The best order of 6 unequal parallel dipoles in a linear harmonic trap

6 classical particles move on the x axis: 4 of kind A (moment q = 1, trap energy 2x²), 1 of kind B (moment q = 3, trap energy x²) and 1 of kind C (moment q = 4, trap energy 0.5x²). A pair at distance r adds qq′/r³. Find the order in the ground state, and enclose its energy E₀.

Bounds, including the cost of other orders, are rounded outwards (lower ones down, upper ones up), and the closest rival's energy down and its slack up. Percentages come from the printed bounds.

Clusters first. Write each trap energy as kx²/2. The k total 19, so Lagrange's identity bounds the trap energy below by Σ_pairs kk′r²/38, and each pair can be minimized alone.
pair | number | energy | best r | minimum
AA | 6 | (8/19)r² + 1/r³ | 1.289 | 1.1665
AB | 4 | (4/19)r² + 3/r³ | 1.845 | 1.1943
AC | 4 | (2/19)r² + 4/r³ | 2.245 | 0.8840
BC | 1 | (1/19)r² + 12/r³ | 3.212 | 0.9051
So E₀ ≥ 16.21. The sum of a triple's three such pair energies has the minimum (certified as below) AAA 4.621 (×4), AAB 4.210 (×6), AAC 3.293 (×6), BAC 3.090 (×4). Each pair lies in 4 triples, and dividing the total by 4 gives E₀ ≥ 18.96. The 15 clusters of 4, divided by 6, give 21.50. The 6 clusters of 5, divided by 4, give 23.90.

In a fixed order each pair energy is convex in x′ − x, so it lies above its tangent at trial positions, a constant force 3qq′/r⁴. The particles then decouple. With G the net force on one from the others, minimizing kx²/2 − Gx gives E ≥ E_trial − Σ (kx − G)²/(2k) for that whole order. Take BAAAAC at −2.3, −1.1, −0.3, 0.5, 1.3, 2.8. For each later particle, a row gives the distance, the pair energy and the force on that particle.
B₁ | 1.2, 1.736, 4.34 | 2, 0.375, 0.563 | 2.8, 0.137, 0.146 | 3.6, 0.064, 0.054 | 5.1, 0.09, 0.053
A₂ | 0.8, 1.953, 7.324 | 1.6, 0.244, 0.458 | 2.4, 0.072, 0.09 | 3.9, 0.067, 0.052
A₃ | 0.8, 1.953, 7.324 | 1.6, 0.244, 0.458 | 3.1, 0.134, 0.13
A₄ | 0.8, 1.953, 7.324 | 2.3, 0.329, 0.429
A₅ | 1.5, 1.185, 2.37
particle | G | kx | slack
B₁ | −5.156 | −4.6 | 0.077
A₂ | −3.584 | −4.4 | 0.083
A₃ | −0.025 | −1.2 | 0.17
A₄ | 0.175 | 2 | 0.42
A₅ | 5.556 | 5.2 | 0.016
C₆ | 3.034 | 2.8 | 0.027
The rows' pair energies sum to 2.402 + 2.336 + 2.331 + 2.282 + 1.185, and the trap adds 15.690. The minimum for BAAAAC is therefore in [25.43, 26.23].

trial for BAAAAC | lower | upper | gap/E₀
equal spacing 1 from −2.3, matched to the equilibrium | −76 | 31 | 409%
equilibrium rounded to 0.1 | 25.43 | 26.23 | 3.1%
equilibrium rounded to 0.01 | 26.162 | 26.191 | 0.11%
equilibrium rounded to 0.001 | 26.18864 | 26.18886 | 0.00084%
Measured from the final upper bound, the cluster bounds leave 38%, 28%, 18% and 8.7%.

The closest rival, AAAABC, taken at −1.66, −0.82, −0.05, 0.72, 1.82, 3.63, has the unbalanced forces −0.002, 0.022, −0.155, −0.033, 0.136, 0.003, so it can't go below its energy less its slack, 29.739 − 0.008 = 29.731. Certifying all 15 orders (up to reflection) at their equilibria, in interval arithmetic, took 0.03 s.
rank | order | spacings | E, at least
1 | BAAAAC | 1.24, 0.80, 0.77, 0.81, 1.53 | 26.18884
2 | AAAABC | 0.84, 0.77, 0.77, 1.11, 1.81 | 29.73
3 | ABAAAC | 1.02, 0.99, 0.76, 0.80, 1.52 | 32.83
4 | AAABAC | 0.83, 0.76, 0.97, 1.00, 1.52 | 34.18
5 | AAAACB | 0.83, 0.76, 0.76, 1.15, 1.54 | 34.93
6 | AABAAC | 0.82, 0.95, 0.95, 0.79, 1.51 | 35.09
7 | ACAAAB | 1.06, 1.07, 0.75, 0.78, 1.22 | 37.19
8 | AAACAB | 0.82, 0.74, 1.01, 1.03, 1.21 | 40.43
9 | AACAAB | 0.80, 1.00, 1.00, 0.76, 1.21 | 41.12
10 | ABAACA | 1.00, 0.98, 0.74, 1.06, 1.05 | 44.49
11 | AABACA | 0.80, 0.93, 0.94, 1.06, 1.04 | 47.54
12 | AAABCA | 0.81, 0.73, 0.93, 1.31, 1.02 | 48.01
13 | AACABA | 0.79, 0.98, 1.00, 0.97, 0.98 | 49.17
14 | AAACBA | 0.80, 0.73, 0.99, 1.28, 0.96 | 49.83
15 | AABCAA | 0.78, 0.91, 1.24, 0.96, 0.78 | 53.48
The first equilibrium's energy is at most 26.18885. So 26.18884 ≤ E₀ ≤ 26.18885, and the ground state is BAAAAC. Any inequivalent order costs at least 3.5 more, about 13% of E₀.